Onsager's bound for 57 line charges in a quartic trap

57 classical line charges (or point vortices) move in a plane, each of charge q = 1. A pair at distance r has the energy −qq′ ln r, and the trap gives each particle ρ⁴/4 + ρ²/2, where ρ is its distance from the centre. Enclose the lowest energy E₀.

Bounds are rounded outwards (lower ones down, upper ones up). Gaps come from the printed bounds.

Onsager's idea is to smear each charge over a disc of radius a. By Newton's theorem that can only lower the repulsions, and it adds the self-energy q²(1/8 − ½ ln a). The result is a charged fluid, whose energy is convex in its density, so it can't lie below the fluid's equilibrium.

Averaging over the disc takes ρ² to ρ² + (1/2)a² and ρ⁴ to ρ⁴ + 2a²ρ² + (1/3)a⁴. With a = 0.31 (the best in a scan by steps of 0.01), a disc in the well W = ρ⁴/4 + 0.9039ρ²/2 thus has the true trap energy plus 0.022486. In equilibrium Gauss's law puts the charge y = ρW′ = ρ⁴ + 0.9039ρ² within ρ, so the fluid runs from ρ = 0 to R = 2.66672, where y = 57. Its energy ∫ (−y ln ρ + W) dy is the rise of 0.1875ρ⁸ + 0.527275ρ⁶ + 0.306388ρ⁴ between them, less 1624.5 ln R, which is −908.73 with the unrounded edges and coefficients. Correcting 57 trap energies, and removing 57 self-energies of 0.71059, gives E₀ ≥ −950.52. These other radii do worse:
a | coefficient of ρ²/2 | outer edge | self-energy | lower bound
0.01 | 0.9999 | 2.658 | 2.4276 | −1034.6
0.11 | 0.9879 | 2.659 | 1.2286 | −968.0
0.21 | 0.9559 | 2.662 | 0.9053 | −954.2
0.41 | 0.8319 | 2.673 | 0.5708 | −952.9
0.51 | 0.7399 | 2.681 | 0.4617 | −959.9
0.71 | 0.4959 | 2.703 | 0.2962 | −985.1
In every row, the inner edge is 0.

The best of 300 numerical descents gives −950.52 ≤ E₀ ≤ −949.07. Its particles lie at these ρ:
fluid | crystal | 2a | median distance to the nearest particle
0.00–2.67 | 8 at 1.20, 19 at 1.87–1.95, 30 at 2.43–2.45 | 0.62 | 0.51

Overlapping discs account for 6.6% of the gap (uncertified, from unrounded values): 63 pairs within 0.62, the closest at 0.50. The rest is the smeared crystal's energy above the fluid's. Relative to Σq² = 57, the gap is 2.5%.